Casimir inequalities for a spin-(2, 2, ½) Heisenberg strip with three sites, one square and four pentagons per cell

Each cell n ∈ ℤ has spins aₙ, bₙ and cₙ of lengths 2, 2 and ½ (ħ = 1), and

H = Σₙ [2 (aₙ·bₙ + bₙ·aₙ₊₁ + cₙ·cₙ₊₁) + aₙ·cₙ + cₙ·bₙ₊₁].

Bound the ground-state energy per cell, e, in exact rationals by adding angular momenta.

Bounds and percentage ranges are rounded outwards (lower ends down, upper ends up), but a fraction's decimal after ≈ is rounded to the nearest. The gap and percentages come from the printed bounds.

Averaged over n, let x = ⟨aₙ·bₙ⟩, y = ⟨aₙ·cₙ + cₙ·bₙ₊₁⟩/2, z = ⟨bₙ·aₙ₊₁⟩ and u = ⟨cₙ·cₙ₊₁⟩, so that e = 2x + 2y + 2z + 2u. A block here is two groups of spins, with one coupling inside each and one between them. The pairs in a group of total length A add up to [A(A + 1) − Σs(s + 1)]/2, and groups of lengths A ≥ B have a scalar product in [−B(A + 1), AB]. A block's lowest level, averaged over its images under the lattice's symmetries, is a linear inequality on the means, and a linear program combines these.

Single bonds give x ≥ −6, y ≥ −3/2, z ≥ −6 and u ≥ −3/4, so e ≥ −12 − 3 − 12 − 3/2 = −57/2 = −28.5.

Blocks of three spins:
- b₁·(a₁ + a₂) ≥ −2×(4 + 1), so x + z ≥ −10 (the last optimum had −12).
- c₁·(a₁ + b₂) ≥ −½×(4 + 1), so y ≥ −5/4 (was −3/2).
- c₂·(c₁ + c₃) ≥ −½×(1 + 1), so u ≥ −1/2 (was −3/4).
Then e = 2(x + z) + 2y + 2u ≥ −20 − 5/2 − 1 = −47/2 = −23.5. An optimal point is x = −17/4, y = −5/4, z = −23/4, u = −1/2.

Blocks of four spins:
- a₂·(b₁ + b₂ + c₂) ≥ −2×(9/2 + 1), so x + y + z ≥ −11 (was −45/4).
Then e = 2(x + y + z) + 2u ≥ −22 − 1 = −23. An optimal point is x = −6, y = −1, z = −4, u = −1/2. Such blocks of five or six gain nothing in x, y, z and u alone.

Bring in the uncoupled p = ⟨bₙ·cₙ + cₙ·aₙ₊₁⟩/2, which must cancel in the end:
- Of the 10 choices of length for c₁ + c₂ and a₂ + b₂, 3 (c₁ + c₂)·(a₂ + b₂) + 6 c₁·c₂ + a₂·b₂ is least at (0, 0), (1, 2) and (1, 3), the first giving 0 − 9/2 − 6 = −21/2, so x + 6y + 6u + 6p ≥ −21/2.
- With b₁ + a₂ of length 0, 1, 2, 3 or 4, −4 c₁·(b₁ + a₂) + b₁·a₂ is at least −6, −7, −7, −6 or −4, so z − 8p ≥ −7.
- With b₁ + a₂ of length 0, 1, 2, 3 or 4, −2 c₁·(b₁ + a₂) + b₁·a₂ is at least −6, −6, −5, −3 or 0, so z − 4p ≥ −6.
Then e = (1/3)(x + 6y + 6u + 6p) + (5/3)(x + z) + (1/6)(z − 8p) + (1/6)(z − 4p) ≥ −7/2 − 50/3 − 7/6 − 1 = −67/3 ≈ −22.3333. An optimal point is x = −5, y = −3/4, z = −5, u = −5/12, p = 1/4.

Bring in the uncoupled q = ⟨aₙ·aₙ₊₁ + bₙ·bₙ₊₁⟩/2 and r = ⟨bₙ·cₙ₊₁ + cₙ·aₙ₊₂⟩/2, which must cancel in the end:
- With b₁ + b₂ + c₂ of length ½, 3/2, 5/2, 7/2 or 9/2, 9 a₂·(b₁ + b₂ + c₂) + 4 (b₁·b₂ + b₁·c₂ + b₂·c₂) is at least −75/2, −117/2, −71, −75 or −75, so 9x + 9y + 9z + 4p + 4q + 4r ≥ −75.
- With a₁ + a₂ of length 0, 1, 2, 3 or 4, 2 b₁·(a₁ + a₂) + a₁·a₂ is at least −6, −11, −15, −16 or −16, so 2x + 2z + q ≥ −16.
- With c₁ + b₂ + c₂ of length 1, 2 or 3, −3 b₁·(c₁ + b₂ + c₂) + 2 (c₁·b₂ + c₁·c₂ + b₂·c₂) is at least −6 − 11/2 = −23/2, −12 − 3/2 = −27/2 or −18 + 9/2 = −27/2, so 2y + 2u − p − 3q − 3r ≥ −27/2.
- With a₁ + c₁ of length 3/2 or 5/2, −5 a₂·(a₁ + c₁) + 4 a₁·c₁ is at least −15 − 6 = −21 or −25 + 4 = −21, so 4y − 5p − 5q ≥ −21.
- With c₁ + c₂ of length 0 or 1, −b₁·(c₁ + c₂) + 2 c₁·c₂ is at least 0 − 3/2 = −3/2 or −2 + 1/2 = −3/2, so 2u − p − r ≥ −3/2.
Then e = (4/27)(9x + 9y + 9z + 4p + 4q + 4r) + (1/3)(2x + 2z + q) + (5/27)(2y + 2u − p − 3q − 3r) + (2/27)(4y − 5p − 5q) + (14/9)u + (1/27)(2u − p − r) ≥ −100/9 − 16/3 − 5/2 − 14/9 − 7/9 − 1/18 = −64/3 ≈ −21.3333. An optimal point is x = −47/8, y = −17/48, z = −63/16, u = −1/2, p = 7/24, q = 29/8, r = 5/24.

All two-group blocks of up to six among seven consecutive spins (ordered a₁, b₁, c₁, a₂, …), with 12 unknowns, stay at −64/3. The uncoupled p, q and r were picked with hindsight, by trying subsets of the means in this program's certificate.

From above, take products of blocks in which two groups at full length are coupled to their least total spin. The projection theorem gives the moments, and a bond between blocks has their product. Periods of 1, 2 and 3 cells were searched.
- Single spins, repeated every two cells: point a₁, a₂, c₂ up and b₁, c₁, b₂ down. Then x = −4, y = (−2×1 + 2×1)/4 = 0, z = −4 and u = −1/4, so e ≤ −33/2 = −16.5.
- Pairs, repeated every two cells: couple c₁ with c₂ to a singlet, so that ⟨c₁·c₂⟩ = −3/4; point a₁, a₂ up and b₁, b₂ down. Then x = −4, y = 0, z = −4 and u = (−3/4 + 0)/2 = −3/8, so e ≤ −67/4 = −16.75.
- Up to five spins, repeated every three cells: couple a₁ + a₂ (spin 4) with b₁ to total spin 2, pointing up, so that, for example, ⟨a₁·b₁⟩ = −5, ⟨aᶻ₁⟩ = 5/3 and ⟨bᶻ₁⟩ = −4/3; couple c₁ with c₂ to a singlet, so that ⟨c₁·c₂⟩ = −3/4; couple b₂ + b₃ + c₃ (spin 9/2) with a₃ to total spin 5/2, pointing down, so that, for example, ⟨b₂·a₃⟩ = −44/9, ⟨a₃·c₃⟩ = −11/9, ⟨bᶻ₂⟩ = −110/63, ⟨cᶻ₃⟩ = −55/126 and ⟨aᶻ₃⟩ = 10/7. Then x = (−5 − 550/189 − 44/9)/3 = −2419/567, y = (4×0 − 11/9 + 110/189)/6 = −121/1134, z = (−5 − 44/9 − 550/189)/3 = −2419/567 and u = (−3/4 + 2×0)/3 = −1/4, so e ≤ −20161/1134 ≈ −17.7787.

Numerically, locally translation-invariant density matrices on 7 spins certify e ≥ −21.085 (2 s for the best cluster tried), and a matrix-product state of bond dimension 32 certifies e ≤ −20.052 (3 s). The gap between the rational bounds −64/3 and −20161/1134 is 3.55, about 18% of |e| ≈ 20.052. By the numerical bounds, the rational lower bound's own error is 6 to 37% of that gap.

The matrix-product state has x = −4.7365, y = −0.1554, z = −4.7155, u = −0.4189, p = 0.0839, q = 3.3975 and r = 0.0377 (uncertified). Its excess over −64/3, which includes its own error, is the sum of each inequality's slack times its multiplier:

inequality | slack | multiplier | product
9x + 9y + 9z + 4p + 4q + 4r ≥ −75 | 2.6098 | 4/27 | 0.3866
2x + 2z + q ≥ −16 | 0.4935 | 1/3 | 0.1645
2y + 2u − p − 3q − 3r ≥ −27/2 | 1.9619 | 5/27 | 0.3633
4y − 5p − 5q ≥ −21 | 2.9714 | 2/27 | 0.2201
u ≥ −1/2 | 0.0811 | 14/9 | 0.1262
2u − p − r ≥ −3/2 | 0.5406 | 1/27 | 0.0200

These products, from the rounded means, add up to 1.2807.

With coupling J on the x, z and u bonds, e = Jx + 2y + Jz + Ju. Keep to coupled pairs. Other blocks then matter too:
- c₁·(a₁ + b₂ + c₂) ≥ −½×(9/2 + 1), so 2y + u ≥ −11/4.
- c₂·(c₁ + a₂ + b₃ + c₃) ≥ −½×(5 + 1), so y + u ≥ −3/2.

J | optimal x, y, z, u | e ≥
0 to 1 | −4, −5/4, −23/4, −1/4 | −5/2 − 10J
1 to 4 | −4, −1, −6, −1/2 | −2 − (21/2)J